Casimir bounds for Fe₅Ni as a fan of 4 triangles

Sites 1, 2, 3, 5, 6 are Fe³⁺ (s = 5/2); site 4 is Ni²⁺ (s = 1). H = Σ J Sᵢ·Sⱼ over 9 bonds (model values, cm⁻¹):
J = 50 on 2–6, 3–6, 5–6
J = 30 on 1–2, 3–4, 4–5, 4–6
J = 20 on 2–3
J = 10 on 1–6
Bound E₀, the lowest of its 23,328 energies, by splitting H into solvable pieces.

Bounds are rounded outwards (lower ones down, upper ones up). Gaps, the slack and its shares come from the printed numbers.

If H is a sum of pieces, E₀ is at least the sum of their lowest eigenvalues. S(A) sums the spins on the sites A, so S(A)² = Σ s(s+1) + 2Σ Sᵢ·Sⱼ. Two such spins of sizes a and b, coupled to c (written a ⊗ b → c), have S(A)·S(B) = [c(c+1) − a(a+1) − b(b+1)]/2.

Minimizing each bond, E₀ ≥ −30×(5/2)×(5/2 + 1) − 10×(5/2)×(5/2 + 1) − 20×(5/2)×(5/2 + 1) − 3×50×(5/2)×(5/2 + 1) − 3×30×1×(5/2 + 1) = −2152.5. That would need S₆·S(1…5) = −4×8.75 − 3.5 = −38.5, below its minimum −30.

A star is a site with some of its neighbours. A linear program shares the couplings among stars:
  30 S₆·S(2,3,4,5) ≥ −30×(5/2)×(17/2 + 1) = −712.5
  20 S₂·S(1,3,6) ≥ −20×(5/2)×(15/2 + 1) = −425
  10 S₁·S(2,6) ≥ −10×(5/2)×(5 + 1) = −150
  30 S₄·S(3,5) ≥ −30×1×(5 + 1) = −180
  20 S₆·S(3,5) ≥ −20×(5/2)×(5 + 1) = −300
Pairs in several pieces get their full J: 20 + 10 = 30 on 1–2; 30 + 20 = 50 on 2–6, 3–6, 5–6. So E₀ ≥ −712.5 − 425 − 150 − 180 − 300 = −1767.5. No weights do better: ⟨Sᵢ·Sⱼ⟩ = −8.75 on 1–2, 3–6; −6.25 on 1–6, 2–3, 2–6, 5–6; −2.5 on 3–4, 4–6; −3.5 on 4–5 obeys all such inequalities at this energy. But it makes S(1,2,6)² = 26.25 + 2×(−8.75 − 2×6.25) = −16.25, below its minimum 0.75.

Adding triangles:
  5 S(1,2,6)² ≥ 5×(1/2)×(3/2) = 3.75
  20 S₂·S(1,6) ≥ −20×(5/2)×(5 + 1) = −300
  10 S(2,3,6)² ≥ 10×(1/2)×(3/2) = 7.5
  2.5 S(3,4,6)² ≥ 0
  5 S₄·S(3,5) ≥ −5×1×(5 + 1) = −30
  12.5 S(4,5,6)² ≥ 0
  25 S₆·S(3,5) ≥ −25×(5/2)×(5 + 1) = −375
  20 S₃·S₄ ≥ −20×1×(5/2 + 1) = −70
Pairs in several pieces get their full J: 20 + 10 = 30 on 1–2; 2×20 + 10 = 50 on 2–6; 20 + 2×5 = 30 on 3–4; 25 + 20 + 5 = 50 on 3–6; 25 + 5 = 30 on 4–5, 4–6; 2×25 = 50 on 5–6. Subtract the squares' s(s+1) terms, 75×8.75 + 15×2 = 686.25. So E₀ ≥ 3.75 − 300 + 7.5 − 30 − 375 − 70 − 686.25 = −1450. Bicliques such as S(1,3)·S(2,6) gain nothing.

S(A)², S(B)² and S(A)·S(B) commute, so mixed pieces are solvable too, bonded or not:
  2 S(3,5)·S(4,6) − 4 S(3,5)² + S(4,6)² is least at 5 ⊗ 7/2 → 3/2: 2×(−21) − 4×30 + 15.75 = −146.25
  28 S₄·S(3,5,6) + 4 S(3,5,6)² is least at 1 ⊗ 7/2 → 5/2: 28×(−4.5) + 4×15.75 = −63
  40 S₆·S(2,3,5) + 6.65 S(2,3,5)² is least at 5/2 ⊗ 15/2 → 5: 40×(−21.25) + 6.65×63.75 = −426.0625
  −13.3 S₅·S(2,3) + 3.35 S(2,3)² is least at 5/2 ⊗ 4 → 13/2: −13.3×10 + 3.35×20 = −66
  10 S₆·S(1,2) + 15 S(1,2)² is least at 5/2 ⊗ 1 → 3/2: 10×(−3.5) + 15×2 = −5
Pairs in several pieces get their full J: 13.3 + 6.7 = 20 on 2–3; 13.3 − 13.3 = 0 on 2–5; 40 + 10 = 50 on 2–6; 28 + 2 = 30 on 3–4, 4–5, 4–6; 13.3 + 8 − 8 − 13.3 = 0 on 3–5; 40 + 8 + 2 = 50 on 3–6, 5–6. Subtract the squares' s(s+1) terms, 61.65×8.75 + 1×2 = 541.4375. So E₀ ≥ −146.25 − 63 − 426.0625 − 66 − 5 − 541.4375 = −1247.75.

Any state's mean energy bounds E₀ from above. A collinear state with 2, 3, 5 down frustrates 1–6, 2–3, 4–6 and gives −3×312.5 − 187.5 − 2×75 + 62.5 + 75 + 125 = −1012.5. In a coupled state Sᵢ acts as gᵢS(A) (projection theorem), with g = 1 at first. Joining A to B adds the energy K times the product S(A)·S(B), where K = Σ J gᵢgⱼ over the bonds between them:
  Align S(1,6) to 5: g = 1/2, inner bonds 10×6.25 = 62.5.
  Align S(3,5) to 5: g = 1/2.
  S(3,5) with S₄, 5 ⊗ 1 → 4: product (20 − 30 − 2)/2 = −6, K = 2×30×(1/2) = 30, energy −180; g scales by (30 − 6)/20 = 6/5 and −1/5.
  S₂ with S(3,4,5), 5/2 ⊗ 4 → 13/2: product (48.75 − 8.75 − 20)/2 = 10, K = 20×(3/5) = 12, energy 120; g scales by (8.75 + 10)/48.75 = 5/13 and 8/13.
  S(1,6) with S(2,3,4,5), 5 ⊗ 13/2 → 3/2: product (3.75 − 30 − 48.75)/2 = −37.5, K = 30×(5/13)×(1/2) + 50×(5/13)×(1/2) + 2×50×(24/65)×(1/2) + 30×(−8/65)×(1/2) = 32, energy −1200.
So E₀ ≤ 62.5 − 180 + 120 − 1200 = −1197.5, with S = 3/2.

method | certified E₀ | relative gap to −1221.3
9 bonds | ≥ −2152.5 | 76%
+ 40 stars | ≥ −1767.5 | 45%
+ 4 triangles | ≥ −1450.0 | 19%
+ 3 bicliques | ≥ −1450.0 | 19%
5 pieces as above | ≥ −1247.8 | 2.2%
best mixed pieces found (<0.1 s) | ≥ −1245.1 | 1.9%
SDP, ⟨O†O⟩ ≥ 0 for O linear in the spins (15 moments, <0.1 s) | ≥ −1438.1 | 18%
SDP, O quadratic (135 moments, <0.1 s) | ≥ −1225.3 | 0.33%
collinear | ≤ −1012.5 | 17%
coupled | ≤ −1197.5 | 1.9%
diagonalization (blocks ≤ 346, 0.1 s) | −1221.4 to −1221.3 | 0

Uncertified ⟨Sᵢ·Sⱼ⟩ in the ground state (coupled state in brackets): −8.17 (−7.21) on 1–2, 5.61 (6.25) on 1–6, 4.56 (6.00) on 2–3, −6.16 (−7.21) on 2–6, −3.13 (−3.00) on 3–4, −6.93 (−6.92) on 3–6, −2.81 (−3.00) on 4–5, 2.28 (2.31) on 4–6, −7.19 (−6.92) on 5–6. The last split's slack, −1221.3 + 1247.75 = 26.45, divides among its pieces by how far their means in that state (from unrounded correlations) exceed their minima:
piece | mean | minimum | share
10 S₆·S(1,2) + 15 S(1,2)² | 11.8 | −5 | 64%
−13.3 S₅·S(2,3) + 3.35 S(2,3)² | −62.7 | −66 | 12%
2 S(3,5)·S(4,6) − 4 S(3,5)² + S(4,6)² | −143.8 | −146.25 | 9%
40 S₆·S(2,3,5) + 6.65 S(2,3,5)² | −423.8 | −426.0625 | 9%
28 S₄·S(3,5,6) + 4 S(3,5,6)² | −61.3 | −63 | 6%

Diagonalization finds S = 3/2 for the ground state. It puts other total spins, led by 5/2, above −1212.2, so at least 9.1 cm⁻¹ higher.